Comparing four minima of two electrons on charges 1, 1/2, 1/2, 1/2 and 1/2

Two electrons move in the continuum around fixed charges 1, 1/2, 1/2, 1/2 and 1/2. In atomic units Ĥ has their kinetic energy and all Coulomb energies, including C/R among the centres. E(R) is the lowest level of the symmetry named:
(a) X(1) and X(2) are the poles of a trigonal bipyramid with every edge R, and X(3), X(4) and X(5) go round its equator, with charges (1, 1/2, 1/2, 1/2, 1/2): ¹A₁ of C3v
(b) X(2), X(3), X(4) and X(5) go round a square, at a distance R from X(1) at its centre, with charges (1, 1/2, 1/2, 1/2, 1/2): ¹A₁g of D4h
(c) X(2), X(3), X(4) and X(5) form a regular tetrahedron, at a distance R from X(1) at its centre, with charges (1, 1/2, 1/2, 1/2, 1/2): ¹A₁ of Td
(d) X(2), X(3), X(4) and X(5) form a regular tetrahedron, at a distance R from X(1) at its centre, with charges (1/2, 1, 1/2, 1/2, 1/2): ¹A₁ of C3v
How do their minima over R compare?

Bounds are rounded outwards (lower ones down, upper ones up). Differences between minima and their percentages come from the printed bounds.

At sizes chosen from an uncertified scan of each curve, correlated Gaussians give upper bounds. Lower bounds come from Bazley's projection of the repulsion, or from Temple's inequality weighted by the inverse kinetic energy, with Bazley's bound on the next level of the same symmetry. Near each minimum:

curve | C | enclosures of E at sizes R
(a) | 6·(1/4)/1 + 3·(1/2)/1 + (1/2)/1.633 ≈ 3.306 | [−0.8256424, −0.8255680] at 2.105, [−0.8257237, −0.8256662] at 2.14, [−0.8256274, −0.8255669] at 2.175
(b) | 4·(1/2)/1 + 4·(1/4)/1.414 + 2·(1/4)/2 ≈ 2.957 | [−0.87511555, −0.87511032] at 2.017, [−0.87512576, −0.87512034] at 2.03, [−0.87511602, −0.87511017] at 2.039
(c) | 4·(1/2)/1 + 6·(1/4)/1.633 ≈ 2.919 | [−0.8833811, −0.8833489] at 1.972, [−0.8834329, −0.8834037] at 2, [−0.8833786, −0.8833484] at 2.022
(d) | 3·(1/4)/1 + (1/2)/1 + 3·(1/4)/1.633 + 3·(1/2)/1.633 ≈ 2.628 | [−0.8160760, −0.8160243] at 1.738, [−0.8161759, −0.8161227] at 1.77, [−0.8160740, −0.8160148] at 1.8

Scaling lengths by R turns R²Ĥ into a kinetic energy plus R times a fixed potential, so R²E is concave and lies above its chords. The chords through those sizes bound the minimum, and chords through further ones, which are not listed, show that E is higher in the rest of the range given. Where that range is open at one end or both, bounds without the electrons' repulsion cover what remains. A minimum over less than all R may be only local.

curve | sizes solved | range | R at the minimum | minimum | above (c)
(a) | 11 | R ≤ 18 | 2.105 to 2.175 | [−0.825747, −0.8256662] | [0.0576567, 0.0577888] (±0.11%)
(b) | 13 | R ≤ 17 | 2.017 to 2.039 | [−0.8751305, −0.87512034] | [0.0082732, 0.00833466] (±0.37%)
(c) | 12 | R ≤ 12 | 1.972 to 2.022 | [−0.883455, −0.8834037] | —
(d) | 11 | R ≤ 13 | 1.738 to 1.8 | [−0.816204, −0.8161227] | [0.0671997, 0.0673323] (±0.099%)

The minima are ordered (c) < (b) < (a) < (d). At R = 2, (c) is at least 0.0082732 below each of the others anywhere in its range. Nothing is proved about other shapes.